Raising a lower bound one operator at a time: 6 electrons in 5 orbitals of the molecule NC1=CO1 with its C2–C3 bond stretched to 1.70 Å

The molecule C₂H₃NO (SMILES NC1=CO1, with its heavy atoms numbered from the left), with its C2–C3 bond stretched from 1.33 to 1.70 Å. Bond lengths in Å: N–C2 1.30; C3–O 1.65; C2–O 1.27. We keep 6 electrons in 5 localized RHF/cc-pVDZ orbitals, and freeze the other 24. Filled in the mean field: 1 = σ(C3–O), 2 = π(N–C2), 3 = sp(C3). Empty: 4 = π*(N–C2–O), 5 = σ*(C3–O).

Let a_p and b_p remove an up and a down electron from orbital p, and E_pq = a_p†a_q + b_p†b_q. Then H = Σ h_pq E_pq + ½ Σ (pq|rs) (E_pq E_rs − δ_qr E_ps) is defined by these rounded integrals, with h_pq = h_qp and (pq|rs) = (qp|rs) = (rs|pq). Any others are set to zero. That can drop small repulsion integrals, apart from their mean field, which we add to h. With that and the rounding, this H is only a model of the active space. Energies are in millihartree.
h11 = −2451, h22 = −1932, h33 = −2116, h44 = −1750, h55 = −1926, h12 = 2, h13 = −108, h14 = 8, h15 = −22, h23 = 13, h24 = 66, h34 = 12, h35 = −118, h45 = −4
(11|11) = 691, (11|22) = 227, (11|33) = 345, (11|44) = 375, (11|55) = 523, (22|22) = 592, (22|33) = 175, (22|44) = 415, (22|55) = 199, (33|33) = 640, (33|44) = 254, (33|55) = 507, (44|44) = 539, (44|55) = 313, (55|55) = 598
(13|13) = 13, (14|14) = 8, (15|15) = 132, (24|24) = 83, (34|34) = 7, (35|35) = 64, (45|45) = 3
(11|13) = 13, (11|14) = −2, (11|15) = −113, (11|23) = −3, (11|24) = −50, (11|35) = 61, (22|15) = −18, (22|23) = 4, (22|24) = 93, (22|34) = 17, (22|35) = 8, (33|13) = 9, (33|14) = −4, (33|15) = 98, (33|23) = 2, (33|24) = −30, (33|34) = −42, (33|35) = −5, (44|15) = −43, (44|23) = −5, (44|24) = −52, (44|34) = 23, (44|35) = 21, (44|45) = −2, (55|13) = 17, (55|14) = −2, (55|15) = 44, (55|24) = −40, (55|34) = −20, (55|35) = 33
(12|14) = −2, (13|14) = −2, (13|15) = 14, (13|34) = −2, (13|35) = 25, (13|45) = −2, (14|35) = −4, (14|45) = −3, (15|24) = 6, (15|34) = −14, (15|35) = −3, (23|24) = 5, (24|34) = −3, (24|35) = −4, (35|45) = −4

E₀ is the lowest energy of this finite-basis H for 6 electrons with total spin 0. ⟨H⟩ is linear in the moments γ_pq = ⟨E_pq⟩ and Γ(pq|rs) = ⟨E_pq E_rs⟩ − δ_qr γ_ps, the spin-free one- and two-electron reduced density matrices (RDMs). As H is real, we can take the state to be real, with γ_pq = γ_qp and Γ(pq|rs) = Γ(rs|pq) = Γ(qp|sr). Minimizing ⟨H⟩ over all values of the moments that meet a chosen set of necessary conditions is a semidefinite program, and gives a lower bound (the variational 2-RDM method, or bootstrap).

Our operators are the excitations E_pq, the triplet excitations M_pq = √6 b_p†a_q, the singlet pairs S_pq = b_q a_p + b_p a_q, the triplet pairs T_pq = √6 a_q a_p, the hole pairs S† and T†, and c_p = √2 a_p and c†. The square roots only clear fractions. Averaging a state over all directions of its spin leaves γ and Γ unchanged, so we always do so, for trial states too. Then γ and Γ determine the averages of our operators' products. Normal ordering gives
⟨E_pq†E_rs⟩ = δ_pr γ_qs + Γ(qp|rs)
⟨M_pq†M_rs⟩ = 3δ_pr γ_qs − Γ(qp|rs) − 2Γ(qs|rp)
⟨S_pq†S_rs⟩ = Γ(pr|qs) + Γ(ps|qr)
For holes, add 2δ_pq w_rs + 2δ_rs w_pq − δ_ps w_rq − δ_rq w_ps to each Γ(pq|rs), where w = δ − γ.

The N-representability conditions that we impose are:
- Sum rules, two for the number of electrons and one for the total spin: Σ γ_pp = 6, Σ_r Γ(pq|rr) = 5γ_pq and Σ_r Γ(pr|rq) = −γ_pq.
- Box bounds: 0 ≤ γ_pp ≤ 2, 0 ≤ Γ(pp|qq) ≤ 4, and any other γ is within ±1 and Γ within ±2.
- ⟨A†A⟩ ≥ 0 for each single operator A above.
- The square O†O has ⟨O†O⟩ ≥ 0 for every real combination O of the operators in a chosen basis, so that their moment matrix ⟨A†B⟩ is positive semidefinite. It has a block for each type of operator, and the constant 1 counts as type E. Complete blocks give the P (S, T), Q (S†, T†) and G (E, M) conditions.

This H is small enough to diagonalize, so we do that first. To make a trial state, we take the main kets of the exact lowest state, and optimize and round their amplitudes. This trial state, which we don't normalize, gives an upper bound. In its kets, pq creates the singlet pair a_p†b_q† + a_q†b_p†, and pp creates a_p†b_p†.
ψ = 200|11 22 33⟩ − 20|22 33 55⟩ − 15|11 33 44⟩ − 14|11 22 55⟩ − 4|11 24 33⟩ + 4|15 22 33⟩ − 3|13 22 55⟩ + 3|15 22 34⟩ + |11 24 35⟩ + |14 22 35⟩ − |15 24 33⟩ + |33 44 55⟩
Its energy is U ≈ −8137.459, and its correlation energy, counted from its first ket, is 24. The orbitals hold 1.98, 1.99, 1.99, 0.01 and 0.03 electrons. By the gap we mean U minus the lower bound, and by a gain or loss a rise or fall of the lower bound. We also solve with complete blocks beforehand, and use that bound and E₀ to judge our progress and decide when to stop.

We start from 31 operators, and add 17 by a quick search that, after each solve, takes the candidate with the highest estimated gain per operator. That gives this basis:
Complete blocks: c, c†
Block E: all but E12, E13, E21, E25, E32, E41, E43 and E52
Block M: M11, M13, M22, M24, M33, M35, M44, M55
Block S: S11, S22, S33, S44, S55
Block S†: S11†, S14†, S22†, S24†, S33†, S44†, S55†
The bound is then −8153.20.

At each step we look for single operators or small groups that would rule out the current minimizer, and shortlist them, mainly by cheap estimates that use ψ. We try each candidate by solving again, and keep the one that raises the bound most per operator. Those that we show or work through are picked afterwards: the winner, and a sample that favours large gains and violations. Choices are made before rounding, and ties or very near ties are broken arbitrarily. Gains, losses and computed bounds follow from the rounded gaps, so a very small gain or loss shows as zero. Moments, matrix entries, weights and other diagnostics are each rounded from unrounded values, so they can disagree in the last digits, or show as zero when small. Numbers are computed in floating point unless they are called proved. Proved bounds are rounded outwards, and the windows between them come from the printed numbers, as do percentages. By the minimizer we mean the optimal moments, taken near their analytic centre if they aren't unique.

The dual solution is a certificate: it writes ⟨H⟩ as the bound plus nonnegative terms, such as weighted squares. A term's slack is its value in ψ, so the slacks add up to the gap and show where the bound, or ψ, falls short. In a tight certificate, an operator's square can therefore have a large weight only if the operator nearly annihilates ψ. A certificate's split into squares isn't unique, so squares that we quote in different places can come from different splits. If a square averages to −v at the minimizer, forcing it up to zero should raise the bound by about kv²/2, where k is its stiffness. A new operator often gains more than that, since it allows other squares too. One extra solve gives the stiffness of every square: 1/k = gᵀ(∇²Φ)⁻¹g, where g is the gradient of that average with respect to the independent moments, and Φ = −μ Σ log det is the interior-point solver's barrier, summed over the blocks and scalar inequalities, at the central path's point with μ = gap/200.

Step 1. The gap is 15.74. We try 50 candidates, and show 12.
Terms with most slack, taking at most one from each block: the square of E11 − 0.96 E15 + 0.79 E44 − 3.21 + … with weight 168 has 7.0.
(a) The minimizer has Γ(23|24) = −0.19 (0.00 in ψ; coefficient 10 in ⟨H⟩, counting every term with this moment), γ22 = 1.98, γ33 = 1.96, γ44 = 0.05, Γ(22|22) = 1.98, Γ(33|44) = 0.07 and Γ(34|43) = 0.01. For O = S22† + S34†,
⟨O†O⟩ = [4 − 4γ22 + 2Γ(22|22)] + [2 − γ33 − γ44 + Γ(33|44) + Γ(34|43)] + 4Γ(23|24) = 0.04 + 0.07 − 0.76 = −0.65, against 0.033 in ψ.
Adding S34† would give the enlarged matrix the lowest eigenvalue −0.35, whose eigenvector's square has stiffness 38, which suggests a gain of 2.3. It gains 1.97.
(b) The minimizer has Γ(15|43) = −0.04 (0.00 in ψ; coefficient −28 in ⟨H⟩) and γ55 = 0.059 (0.032 in ψ). For A = S35† and B = S14†,
⟨A†A⟩ = 2 − γ33 − γ55 + Γ(33|55) + Γ(35|53) = 0
⟨A†B⟩ = Γ(13|45) + Γ(15|43) = −0.031, ⟨B†B⟩ = 2 − γ11 − γ44 + Γ(11|44) + Γ(14|41) = 0.018
So O = A + 0.8B has ⟨O†O⟩ = −0.038, against 0.012 in ψ.
Adding S35† would give eigenvalue −0.033 and stiffness 6.3, so we expect less than 0.01. It gains 1.56.
(c) The minimizer has Γ(13|53) = −0.029 (0.003 in ψ; coefficient 50 in ⟨H⟩) and γ34 = −0.021 (0.001 in ψ; coefficient 24 in ⟨H⟩). For A = E13, B = E14 and C = E35,
⟨A†A⟩ = γ33 + Γ(13|31) = 0.022
⟨A†B⟩ = γ34 + Γ(13|41) = −0.032, ⟨B†B⟩ = γ44 + Γ(14|41) = 0.04
⟨A†C⟩ = Γ(13|53) = −0.029, ⟨B†C⟩ = Γ(14|53) = −0.026, ⟨C†C⟩ = γ55 + Γ(35|53) = 0.03
So O = A + 0.8B + 0.8C has ⟨O†O⟩ = −0.064, against 0.034 in ψ.
Adding E13 would give eigenvalue −0.066 and stiffness 0.33, so we expect less than 0.01. It gains 3.94.
Gains from other candidates: E25 → 0.10; E43 → 3.82; M12 → 0.00; M14 → 0.07; M32 → 1.76; M41 → 0.56; S35 → 0.02; T14, T15 and T35 → 0.37; T15† and T35† → 1.54.
We keep E13, which moves an electron from sp(C3) to σ(C3–O). Since E13 puts an electron into the nearly full σ(C3–O), it nearly annihilates ψ, and its square averages to only 0.022 there. The new certificate has E13 in the square of E44 + 0.9 E11 − 0.88 E13 − 0.34 E35 − 3.57 + …, with weight 80, and its cross terms with E13 supply 48 of the coefficient 50 of Γ(13|53) in ⟨H⟩.

Step 2. The gap is 11.80. We try 47 candidates, and show 8.
Slack in each block or other part of the certificate, leaving out any that rounds to zero: single operators 0.1, E 10.2, M 0.1, S 0.4, S† 0.7, c† 0.3.
Terms with most slack: the square of E15 − 0.97 E11 − 0.85 E44 + 3.28 + … with weight 177 has 5.7.
The off-diagonal moments that lower the minimizer's energy most, relative to ψ, are Γ(15|15) = −0.25 (−0.20 in ψ; coefficient 132 in ⟨H⟩), Γ(11|15) = 0.068 (0.039 in ψ; coefficient −226 in ⟨H⟩) and Γ(15|34) = 0.25 (0.05 in ψ; coefficient −28 in ⟨H⟩).
The minimizer has Γ(22|24) = −0.069 (−0.039 in ψ; coefficient 186 in ⟨H⟩) and Γ(25|53) = 0.05 (0.00 in ψ; coefficient 0 in ⟨H⟩). For A = M25, B = M22, C = M24 and D = M35,
⟨A†A⟩ = 3γ55 − 2Γ(22|55) − Γ(25|52) = 0.045
⟨A†B⟩ = 3γ25 − 3Γ(22|25) = −0.034, ⟨B†B⟩ = 3γ22 − 3Γ(22|22) = 0.01
⟨A†C⟩ = 3γ45 − 2Γ(22|45) − Γ(24|52) = 0.047, ⟨B†C⟩ = 3γ24 − 3Γ(22|24) = 0.019, ⟨C†C⟩ = 3γ44 − 2Γ(22|44) − Γ(24|42) = 0.05
⟨A†D⟩ = −2Γ(23|55) − Γ(25|53) = −0.059, ⟨B†D⟩ = −Γ(22|35) − 2Γ(23|52) = 0.00, ⟨C†D⟩ = −2Γ(23|54) − Γ(24|53) = 0.00, ⟨D†D⟩ = 3γ55 − 2Γ(33|55) − Γ(35|53) = 0.07
So O = A + 0.8B − 0.7C + 0.5D has ⟨O†O⟩ = −0.11, against 0.016 in ψ.
Adding M25 would give eigenvalue −0.059 and stiffness 0.015, so we expect less than 0.01. It gains 0.00.
Other candidates:
add | lowest eigenvector of the enlarged matrix | eigenvalue −v | eigenvector's square in ψ | k | kv²/2 | gain
E25 | 0.6 E25 − 0.6 E35 + 0.3 E24 + 0.2 E15 + … | −0.050 | 0.0026 | 0.067 | <0.01 | 0.01
E41 | 0.9 E35 + 0.2 E11 − 0.2 E14 − 0.1 E41 + … | −0.018 | 0.023 | 770 | 0.12 | 0.93
E43 | 0.9 E15 + 0.2 E23 − 0.2 E11 − 0.1 E43 + … | −0.029 | 0.025 | 950 | 0.40 | 2.86
M32 | 0.7 M32 − 0.7 M24 + 0.2 M55 − 0.1 M22 + … | −0.45 | 0.032 | 2.2 | 0.22 | 1.52
S34† | 0.7 S22† + 0.7 S34† + 0.06 S44† − 0.05 S24† + … | −0.30 | 0.005 | 35 | 1.6 | 1.34
T15†, T35† | 0.9 T15† + 0.5 T35† | −0.0089 | 0.00045 | 1200 | 0.05 | 0.09
T24†, T34† | 0.8 T24† − 0.7 T34† | −0.073 | 0.013 | 310 | 0.83 | 0.57
We keep E43, which moves an electron from sp(C3) to π*(N–C2–O).

Step 3. The gap is 8.94. We try 47 candidates, and show 11.
(a) The minimizer has Γ(23|24) = −0.18 (0.00 in ψ; coefficient 10 in ⟨H⟩), γ22 = 1.98, γ44 = 0.02, Γ(22|33) = 3.93, Γ(22|44) = 0.01, Γ(23|32) = −1.96 and Γ(24|42) = 0.00. For O = M24 − M32,
⟨O†O⟩ = [3γ44 − 2Γ(22|44) − Γ(24|42)] + [3γ22 − 2Γ(22|33) − Γ(23|32)] + 6Γ(23|24) = 0.04 + 0.04 − 1.08 = −1.00, against 0.07 in ψ.
Adding M32 would give eigenvalue −0.49 and stiffness 2.5, so we expect 0.30. It gains 1.51.
(b) The minimizer has Γ(15|15) = −0.25 (−0.20 in ψ; coefficient 132 in ⟨H⟩). For A = S55, B = S35, C = S11 and D = S33,
⟨A†A⟩ = 2Γ(55|55) = 0.0850
⟨A†B⟩ = 2Γ(35|55) = −0.0111, ⟨B†B⟩ = Γ(33|55) + Γ(35|53) = 0.040
⟨A†C⟩ = 2Γ(15|15) = −0.494, ⟨B†C⟩ = 2Γ(13|15) = −0.027, ⟨C†C⟩ = 2Γ(11|11) = 3.90
⟨A†D⟩ = 2Γ(35|35) = −0.301, ⟨B†D⟩ = 2Γ(33|35) = 0.011, ⟨C†D⟩ = 2Γ(13|13) = 0.04, ⟨D†D⟩ = 2Γ(33|33) = 3.95
So O = A + 0.3B + 0.13C + 0.07D has ⟨O†O⟩ = −0.0043, against 0.0092 in ψ.
Adding S35 would give eigenvalue −0.0058 and stiffness 5.9, so we expect less than 0.01. It gains 0.08.
(c) The minimizer has Γ(23|24) = −0.176 (0.00 in ψ; coefficient 10 in ⟨H⟩), Γ(22|22) = 1.98, Γ(33|44) = 0.038 and Γ(34|43) = −0.016. For O = S34 + 0.1 S22,
⟨O†O⟩ = [Γ(33|44) + Γ(34|43)] + 0.02Γ(22|22) + 0.4Γ(23|24) = 0.0220 + 0.0396 − 0.0704 = −0.0088, against 0.053 in ψ.
Adding S34 would give eigenvalue −0.039 and stiffness 340, so we expect 0.26. It gains 0.59.
Gains from other candidates: E12 → 0.04; E32 → 1.50; E41 → 0.74; M34 → 0.87; M42 → 0.02; S12† → 0.02; S15† → 2.90; S34† → 1.47.
We keep S15†, which puts a singlet pair into σ(C3–O) and σ*(C3–O). Since S15† puts an electron into the nearly full σ(C3–O), it nearly annihilates ψ, and its square averages to only 0.0030 there. The new certificate has S15† in the square of S11† − 0.9 S15† − 0.47 S33† + 0.05 S55† + …, with weight 55, and its cross terms with S15† supply −198 of the coefficient −226 of Γ(11|15) in ⟨H⟩.

Step 4. The gap is 6.04. We try 46 candidates, and show 7.
Off the diagonal, the energy is lowered most by Γ(33|34) = 0.06 (0.00 in ψ; coefficient −84 in ⟨H⟩), Γ(11|15) = 0.056 (0.039 in ψ; coefficient −226 in ⟨H⟩), Γ(22|24) = −0.057 (−0.039 in ψ; coefficient 186 in ⟨H⟩) and Γ(15|15) = −0.217 (−0.196 in ψ; coefficient 132 in ⟨H⟩).
The minimizer has Γ(12|51) = 0.028 (0.000 in ψ; coefficient 0 in ⟨H⟩) and γ25 = −0.016 (0.000 in ψ; coefficient 0 in ⟨H⟩). For A = S12† and B = S15†,
⟨A†A⟩ = 2 − γ11 − γ22 + Γ(11|22) + Γ(12|21) = 0.007
⟨A†B⟩ = −γ25 + Γ(11|25) + Γ(12|51) = 0.017, ⟨B†B⟩ = 2 − γ11 − γ55 + Γ(11|55) + Γ(15|51) = 0.009
So O = A − 0.9B has ⟨O†O⟩ = −0.016, against 0.0025 in ψ.
Adding S12† would give eigenvalue −0.016 and stiffness 0.012, so we expect less than 0.01. It gains 0.00.
Other candidates:
add | eigenvector | −v | in ψ | k | kv²/2 | gain
E32 | 0.7 E24 + 0.7 E32 − 0.1 E15 + 0.1 E35 + … | −0.18 | 0.006 | 150 | 2.4 | 1.40
E41 | 0.9 E35 − 0.3 E31 + 0.2 E45 − 0.09 E41 + … | −0.017 | 0.021 | 3000 | 0.43 | 0.62
M15 | 0.7 M22 − 0.5 M11 − 0.4 M15 − 0.3 M24 + … | −0.013 | 0.0060 | 0.091 | <0.01 | 0.14
M32 | 0.7 M32 − 0.7 M24 + 0.1 M55 + 0.08 M11 + … | −0.49 | 0.033 | 2.2 | 0.26 | 1.43
S34 | 0.7 S34 + 0.7 S44 + 0.1 S22 + … | −0.045 | 0.028 | 320 | 0.32 | 0.46
S34† | 0.7 S22† + 0.7 S34† + 0.08 S44† − 0.04 S24† + … | −0.35 | 0.008 | 47 | 2.9 | 1.28
We keep M32, which moves an electron from π(N–C2) to sp(C3) and flips its spin. The new certificate has M32 in the square of M11 + M55 + 0.71 M32 − 0.45 M24 + …, with weight 4.4, and its cross terms with M32 supply 8.5 of the coefficient 10 of Γ(23|24) in ⟨H⟩.

Step 5. The gap is 4.61. We try 46 candidates, and show 6.
Slack by part: single operators 0.03, E 3.73, M 0.20, S 0.25, S† 0.34, c† 0.06.
Terms with most slack: the square of E44 + 0.83 E11 − 0.77 E15 − 3.08 + … with weight 157 has 1.9.
add | eigenvector | −v | in ψ | k | kv²/2 | gain
E32 | 0.7 E32 + 0.7 E35 − 0.2 E15 + 0.1 E24 + … | −0.074 | 0.0063 | 3.8 | 0.01 | 0.17
E41 | 0.9 E35 − 0.3 E31 + 0.1 E11 − 0.09 E41 + … | −0.016 | 0.020 | 440 | 0.06 | 0.62
M34 | 0.6 M34 + 0.6 M33 − 0.4 M11 + 0.2 M32 + … | −0.022 | 0.0034 | 280 | 0.07 | 0.11
S12† | 0.7 S12† − 0.5 S22† − 0.4 S11† − 0.2 S15† + … | −0.034 | 0.0010 | 0.012 | <0.01 | 0.00
S34† | 0.7 S34† + 0.6 S22† − 0.3 S33† + 0.2 S15† + … | −0.027 | 0.0067 | 490 | 0.18 | 0.15
T14, T23, T24 | 0.8 T24 + 0.6 T14 − 0.023 T23 | −0.0067 | 0.020 | 290 | 0.01 | 0.01
We keep E41, which moves an electron from σ(C3–O) to π*(N–C2–O).

Step 6. The gap is 3.99. We try 45 candidates, and show 7.
add | eigenvector | −v | in ψ | k | kv²/2 | gain
E32 | 0.7 E32 − 0.6 E15 + 0.2 E35 + 0.2 E24 + … | −0.049 | 0.0065 | 11 | 0.01 | 0.17
M25, M31 | 0.7 M25 + 0.6 M31 − 0.2 M22 + 0.2 M55 + … | −0.10 | 0.004 | 0.0037 | <0.01 | 0.12
M34 | 0.7 M34 + 0.5 M33 − 0.4 M44 − 0.2 M24 + … | −0.029 | 0.0036 | 170 | 0.07 | 0.10
M43 | 0.6 M33 − 0.5 M44 − 0.4 M24 + 0.03 M43 + … | −0.0042 | 0.014 | 890 | 0.01 | 0.04
S34† | 0.7 S34† + 0.6 S22† − 0.4 S33† + 0.3 S14† + … | −0.029 | 0.0063 | 460 | 0.19 | 0.17
S35† | 0.8 S35† − 0.4 S33† + 0.4 S14† − 0.2 S24† + … | −0.018 | 0.0030 | 0.083 | <0.01 | 0.32
T15†, T35† | 0.7 T15† + 0.7 T35† | −0.014 | 0.0007 | 2900 | 0.28 | 0.23
We keep S35†, which puts a singlet pair into sp(C3) and σ*(C3–O). The new certificate has S35† in the square of S35† − 0.2 S33† + 0.11 S11† + 0.09 S14† + …, with weight 74.

Step 7. The gap is 3.67. We try 44 candidates, and show 13.
(a) The minimizer has Γ(15|23) = 0.055 (0.00 in ψ; coefficient 0 in ⟨H⟩), Γ(23|35) = −0.053 (0.00 in ψ; coefficient 0 in ⟨H⟩), γ22 = 1.986, γ25 = 0.007, γ55 = 0.04, Γ(15|51) = −0.01, Γ(15|53) = −0.01, Γ(23|32) = −1.972 and Γ(35|53) = −0.02. For O = E32 − 0.6 E15 + 0.6 E35,
⟨O†O⟩ = [γ22 + Γ(23|32)] + 0.36[γ55 + Γ(15|51)] + 0.36[γ55 + Γ(35|53)] − 1.2Γ(15|23) + 1.2[γ25 + Γ(23|35)] − 0.72Γ(15|53) = 0.014 + 0.011 + 0.007 − 0.066 − 0.055 + 0.007 = −0.082, against 0.026 in ψ.
Adding E32 would give eigenvalue −0.067 and stiffness 7.1, so we expect 0.02. It gains 0.18.
(b) The minimizer has Γ(33|33) = 1.975 (1.988 in ψ) and γ13 = 0.010 (0.005 in ψ; coefficient −216 in ⟨H⟩). For A = S33†, B = S13†, C = S15† and D = S55†,
⟨A†A⟩ = 4 − 4γ33 + 2Γ(33|33) = 0.0236
⟨A†B⟩ = −2γ13 + 2Γ(13|33) = −0.0119, ⟨B†B⟩ = 2 − γ11 − γ33 + Γ(11|33) + Γ(13|31) = 0.011
⟨A†C⟩ = 2Γ(13|53) = 0.0045, ⟨B†C⟩ = −γ35 + Γ(11|35) + Γ(13|51) = −0.0076, ⟨C†C⟩ = 2 − γ11 − γ55 + Γ(11|55) + Γ(15|51) = 0.007
⟨A†D⟩ = 2Γ(35|35) = −0.289, ⟨B†D⟩ = 2Γ(15|35) = 0.044, ⟨C†D⟩ = −2γ15 + 2Γ(15|55) = −0.094, ⟨D†D⟩ = 4 − 4γ55 + 2Γ(55|55) = 3.90
So O = A + 0.8B + 0.7C + 0.1D has ⟨O†O⟩ = −0.012, against 0.0044 in ψ.
Adding S13† would give eigenvalue −0.0094 and stiffness 0.35, so we expect less than 0.01. It gains 0.37.
Gains from other candidates: M25 → 0.01; M25 and M31 → 0.08; M34 → 0.03; M41 → 0.02; M42 → 0.15; M51 → 0.01; S14 → 0.01; S24 → 0.01; S34† → 0.16; T14† and T35† → 0.07; T15† and T34† → 0.28.
We keep S13†, which puts a singlet pair into σ(C3–O) and sp(C3). The new certificate has S13† in the square of S35† + 0.64 S33† + 0.54 S15† + 0.49 S13† + …, with weight 53, and its cross terms with S13† supply 51 of the coefficient 196 of Γ(15|33) in ⟨H⟩.

Step 8. The gap is 3.30. We try 44 candidates, and show 11.
Terms with most slack: the square of E44 − 0.8 E15 + 0.74 E22 − 2.83 + … with weight 147 has 1.4.
(a) The minimizer has Γ(23|24) = −0.010 (0.000 in ψ; coefficient 10 in ⟨H⟩). For A = S22†, B = S34† and C = S44†,
⟨A†A⟩ = 4 − 4γ22 + 2Γ(22|22) = 0.026
⟨A†B⟩ = 2Γ(23|24) = −0.020, ⟨B†B⟩ = 2 − γ33 − γ44 + Γ(33|44) + Γ(34|43) = 0.022
⟨A†C⟩ = 2Γ(24|24) = −0.32, ⟨B†C⟩ = −2γ34 + 2Γ(34|44) = −0.08, ⟨C†C⟩ = 4 − 4γ44 + 2Γ(44|44) = 3.94
So O = A + 0.7B + 0.1C has ⟨O†O⟩ = −0.027, against 0.0080 in ψ.
Adding S34† would give eigenvalue −0.028 and stiffness 520, so we expect 0.20. It gains 0.27.
(b) The minimizer has Γ(34|44) = −0.0112 (0.000 in ψ; coefficient 46 in ⟨H⟩), Γ(22|22) = 1.98, Γ(23|24) = −0.010, Γ(24|24) = −0.159, Γ(33|44) = 0.029, Γ(34|43) = −0.005 and Γ(44|44) = 0.0133. For O = S44 + 0.6 S34 + 0.1 S22,
⟨O†O⟩ = 2Γ(44|44) + 0.36[Γ(33|44) + Γ(34|43)] + 0.02Γ(22|22) + 2.4Γ(34|44) + 0.4Γ(24|24) + 0.24Γ(23|24) = 0.0266 + 0.0086 + 0.0396 − 0.0269 − 0.0636 − 0.0024 = −0.0181, against 0.0076 in ψ.
Adding S34 would give eigenvalue −0.015 and stiffness 570, so we expect 0.06. It gains 0.10.
Gains from other candidates: E32 → 0.17; M25 → 0.01; M31 → 0.21; M34 → 0.15; S14 → 0.01; S25 → 0.00; S35 → 0.04; T13† and T15† → 0.11; T23† and T35† → 0.01.
We keep S34†, which puts a singlet pair into sp(C3) and π*(N–C2–O). The new certificate has S34† in the square of S33† − 0.42 S22† + 0.38 S13† − 0.11 S34† + …, with weight 66, and its cross terms with S34† supply −29 of the coefficient −84 of Γ(33|34) in ⟨H⟩.

Step 9. The gap is 3.03. We try 43 candidates, and show 9.
(a) The minimizer has Γ(14|35) = 0.09 (−0.01 in ψ; coefficient −8 in ⟨H⟩) and Γ(15|34) = 0.09 (0.05 in ψ; coefficient −28 in ⟨H⟩). For A = S13† and B = S45†,
⟨A†A⟩ = 2 − γ11 − γ33 + Γ(11|33) + Γ(13|31) = 0.010
⟨A†B⟩ = Γ(14|35) + Γ(15|34) = 0.183, ⟨B†B⟩ = 2 − γ44 − γ55 + Γ(44|55) + Γ(45|54) = 1.96
So O = A − 0.1B has ⟨O†O⟩ = −0.0070, against 0.013 in ψ.
Adding S45† would give eigenvalue −0.012 and stiffness 8.8, so we expect less than 0.01. It gains 0.26.
(b) The minimizer has Γ(25|44) = −0.034 (0.000 in ψ; coefficient 0 in ⟨H⟩) and Γ(11|25) = −0.034 (0.000 in ψ; coefficient 0 in ⟨H⟩). For A = E25, B = E44, C = E11 and D = E33,
⟨A†A⟩ = γ55 + Γ(25|52) = 0.008
⟨A†B⟩ = Γ(25|44) = −0.034, ⟨B†B⟩ = γ44 + Γ(44|44) = 0.03
⟨A†C⟩ = Γ(11|25) = −0.034, ⟨B†C⟩ = Γ(11|44) = 0.011, ⟨C†C⟩ = γ11 + Γ(11|11) = 3.94
⟨A†D⟩ = Γ(25|33) = 0.017, ⟨B†D⟩ = Γ(33|44) = 0.030, ⟨C†D⟩ = Γ(11|33) = 3.93, ⟨D†D⟩ = γ33 + Γ(33|33) = 3.96
So O = A + 0.6B + 0.5C − 0.5D has ⟨O†O⟩ = −0.074, against 0.023 in ψ.
Adding E25 would give eigenvalue −0.054 and stiffness 0.036, so we expect less than 0.01. It gains 0.07.
(c) The minimizer has Γ(13|31) = −1.959 (−1.967 in ψ; coefficient 13 in ⟨H⟩). For A = M31 and B = M13,
⟨A†A⟩ = 3γ11 − 2Γ(11|33) − Γ(13|31) = 0.0278
⟨A†B⟩ = −3Γ(13|13) = −0.0444, ⟨B†B⟩ = 3γ33 − 2Γ(11|33) − Γ(13|31) = 0.059
So O = A + 0.7B has ⟨O†O⟩ = −0.0055, against 0.0025 in ψ.
Adding M31 would give eigenvalue −0.024 and stiffness 3.4, so we expect less than 0.01. It gains 0.19.
Gains from other candidates: E32 → 0.09; M25 → 0.01; M34 → 0.06; S13 → 0.06; S14 → 0.02; S34 → 0.02.
We keep S45†, which puts a singlet pair into π*(N–C2–O) and σ*(C3–O). The new certificate has S45† in the square of S13† + 0.58 S35† + 0.48 S15† − 0.06 S45† + …, with weight 38, and its cross terms with S45† supply −4.3 of the coefficient −8 of Γ(14|35) in ⟨H⟩.

Step 10. The gap is 2.774. We try 40 candidates, and show 8.
(a) The minimizer has Γ(14|23) = 0.021 (0.000 in ψ; coefficient 0 in ⟨H⟩) and Γ(22|24) = −0.051 (−0.039 in ψ; coefficient 186 in ⟨H⟩). For A = M31, B = M22 and C = M24,
⟨A†A⟩ = 3γ11 − 2Γ(11|33) − Γ(13|31) = 0.027
⟨A†B⟩ = −2Γ(12|23) − Γ(13|22) = 0.012, ⟨B†B⟩ = 3γ22 − 3Γ(22|22) = 0.005
⟨A†C⟩ = −Γ(13|24) − 2Γ(14|23) = −0.041, ⟨B†C⟩ = 3γ24 − 3Γ(22|24) = 0.013, ⟨C†C⟩ = 3γ44 − 2Γ(22|44) − Γ(24|42) = 0.037
So O = A − 0.9B + 0.9C has ⟨O†O⟩ = −0.055, against 0.045 in ψ.
Adding M31 would give eigenvalue −0.029 and stiffness 0.59, so we expect less than 0.001. It gains 0.355.
(b) The minimizer has Γ(23|35) = −0.077 (0.00 in ψ; coefficient 0 in ⟨H⟩), γ33 = 1.984, γ55 = 0.038, Γ(22|55) = 0.06, Γ(25|33) = 0.02, Γ(25|52) = −0.03 and Γ(33|33) = 1.977. For O = M25 − M33,
⟨O†O⟩ = [3γ55 − 2Γ(22|55) − Γ(25|52)] + [3γ33 − 3Γ(33|33)] + 2[2Γ(23|35) + Γ(25|33)] = 0.02 + 0.02 − 0.27 = −0.23, against 0.004 in ψ.
Adding M25 would give eigenvalue −0.14 and stiffness 0.010, so we expect less than 0.001. It gains 0.008. The new minimizer satisfies this square mainly by moving Γ(23|35) from −0.077 to −0.033.
Gains from other candidates: E25 → 0.072; E32 → 0.097; M34 → 0.080; M54 → 0.018; S12† → 0.001; T15† and T35† → 0.168.
We keep M31, which moves an electron from σ(C3–O) to sp(C3) and flips its spin.

In tables, O combines the new operators, and perhaps some already in the basis, so that its square has a negative average at the minimizer.

Steps 11 to 20, showing only what we keep:
step | gap | add | O | ⟨O†O⟩ | in ψ | gain
11 | 2.419 | S13 | S55 + 0.1 S11 + 0.07 S33 − 0.04 S13 | −0.0029 | 0.0011 | 0.123
12 | 2.296 | E32 | E32 + E35 | −0.13 | 0.021 | 0.122
13 | 2.174 | M53 | M35 + 0.8 M32 + 0.6 M55 − 0.07 M53 | −0.014 | 0.023 | 0.092
14 | 2.082 | M15 | M22 − 0.8 M11 − 0.4 M15 − 0.4 M24 | −0.0060 | 0.0072 | 0.058
15 | 2.024 | M51 | M15 − 0.6 M24 − 0.1 M51 | −0.030 | 0.013 | 0.050
16 | 1.974 | M43 | M15 − 0.4 M22 − 0.1 M51 + 0.02 M43 + 0.02 M53 | −0.0018 | 0.0021 | 0.062
17 | 1.912 | M54 | M54 + 0.8 M24 | −0.13 | 0.057 | 0.064
18 | 1.848 | M34 | M34 + 0.5 M55 − 0.3 M24 + 0.02 M51 | −0.0060 | 0.0075 | 0.065
19 | 1.783 | S23† | S23† + 0.7 S13† | −0.0049 | 0.0011 | 0.069
20 | 1.714 | M45 | M34 − 0.5 M54 − 0.2 M45 + 0.01 M51 | −0.0021 | 0.012 | 0.053

With 20 operators added, the bound is −8139.120 and the gap is 1.661. We stop here to keep the program small.

To judge what completing one block would gain, we can add up kv²/2 over the negative eigenvectors that it would have at the last minimizer:
block | lowest eigenvalue | Σ kv²/2 | gain
E | −0.010 | <0.001 | 0.062
M | −0.024 | <0.001 | 0.125
S | −0.014 | 0.001 | 0.058
S† | −0.011 | <0.001 | 0.063
T | −0.0022 | <0.001 | 0.001
T† | −0.015 | <0.001 | 0.432
Completing every block, which gives all of P, Q and G, would leave a gap of 1.096. Adding the T1 and T2 conditions as well, ⟨O†O + OO†⟩ ≥ 0 for every cubic O, would leave 0.365.

To see which of the first 18 choices still matter, we take each out of the final basis in turn:
operators | gain when added | loss if removed now
E13 | 3.94 | 0.237
E43 | 2.86 | 0.982
S15† | 2.90 | 0.271
M32 | 1.43 | 0.105
E41 | 0.62 | 0.032
S35† | 0.32 | 0.225
S13† | 0.37 | 0.138
S34† | 0.27 | 0.143
S45† | 0.26 | 0.090
M31 | 0.355 | 0.381
S13 | 0.123 | 0.078
E32 | 0.122 | 0.062
M53 | 0.092 | 0.109
M15 | 0.058 | 0.098
M51 | 0.050 | 0.098
M43 | 0.062 | 0.050
M54 | 0.064 | 0.090
M34 | 0.065 | 0.105

Call an orbital full if it holds over 1.5 electrons in ψ, empty if under 0.5, and otherwise half-full. This is what the bound loses when a whole class of operators is taken out of the basis, leaving aside the constant and any linear operators:
block | takes electrons from | puts them into | operators | loss
E | full | full | 7 | 38.3
E | empty | full | 5 | 85.5
E | full | empty | 5 | 41.5
E | empty | empty | 4 | 2.09
M | full | full | 6 | 0.985
M | empty | full | 4 | 8.16
M | full | empty | 3 | 0.228
M | empty | empty | 4 | 0.200
S | full, full | – | 4 | 0.363
S | empty, empty | – | 2 | 0.363
S† | – | full, full | 5 | 18.05
S† | – | empty, full | 5 | 9.12
S† | – | empty, empty | 3 | 8.42

A cheaper search takes the candidate with the highest score per operator at each step, without trying the others. Let −v be the lowest eigenvalue that the candidate's block would have at the minimizer, and s the average in ψ of that eigenvector's square. To offset the factors √6, we divide the violations in blocks M, T and T† by 3 before comparing them. From the same start, each score picks up to 13 operators, and stops sooner if it finds no candidate that fits. These are its picks, and the gap after each:
By the violation v: S34† → 13.77; S15† → 11.87; S25† → 11.79; S35† → 9.21; E21 → 8.76; S23† → 8.46; S13† and S45† → 5.20; E12 → 5.14; S12† → 4.85; E25 → 4.65; E43 → 3.04; S15 → 2.966.
By the relative violation v/(v + s): S34† → 13.77; M31 → 10.82; M25 → 10.82; S15† → 8.83; S12† → 8.71; S13† → 8.39; E25 → 7.95; S23† → 7.90; S25† → 7.81; S35† → 6.56; M34 → 6.47; E13 → 5.40; M14 → 5.39.
By their product v²/(v + s): S34† → 13.77; S15† → 11.87; E25 → 11.78; E21 → 11.27; S13† → 9.21; S45† → 6.94; S23† → 6.80; S12† → 6.66; S35† → 4.91; E13 → 4.04; S25† → 3.98; E43 → 2.614; S15 → 2.547.
By the estimate kv²/2, capped at gap × v/(v + s): S34† → 13.77; T15† and T35† → 12.32; E43 → 8.64; M41 → 8.35; M53 → 7.11; T34† → 6.84; M14 → 6.68; M34 → 6.29; T14† → 6.22; S14 → 6.16; M42 → 5.98; T45† → 5.89.
The search above left 2.082 after 13 operators.

The sum-of-squares certificate for the conditions that we chose, rounded to rational numbers and verified in exact arithmetic, proves E₀ ≥ −8139.120. These are some of its main squares:
weight | operator | slack
210 | E15 − 0.34 E44 − 0.24 E22 + 0.67 + … | 0.26
185 | E24 − 0.14 E44 − 0.09 E11 + 0.32 + … | 0.12
150 | S22† + 0.41 S24† + 0.07 S44† + … | 0.04
90 | S11† + 0.73 S33† − 0.47 S15† − 0.31 S35† + … | 0.13
47 | M31 + 0.7 M13 − 0.47 M15 − 0.39 M35 + … | 0.11
41 | S55 + 0.1 S11 + 0.07 S33 + 0.06 S44 + … | 0.04
The sum E22 + E44 counts the electrons in π(N–C2) and π*(N–C2–O) together, and that number fluctuates much less than its parts: its variance is 0.00068 in ψ, against 0.024 for E44 alone.
To see why S22† and S44† go together, note that S22†|11 33 44⟩ = S44†|11 22 33⟩. These kets have amplitudes −15 and 200 in ψ, so they cancel in S22† + 0.075 S44†. Its square averages to 0.00016 in ψ, against 0.022 for S22† alone.
Note that S55|22 33 55⟩ = S11|11 22 33⟩. These kets have amplitudes −20 and 200 in ψ, so they cancel in S55 + 0.1 S11. Its square averages to 0.021 in ψ, against 0.060 for S55 alone.

With the trial state, we have proved −8139.120 ≤ E₀ ≤ −8137.458, a window of 1.662, or 6.9% of ψ's correlation energy. Our earlier diagonalization gave E₀ ≈ −8137.822, so the lower bound is off by 1.298 and the upper by 0.364.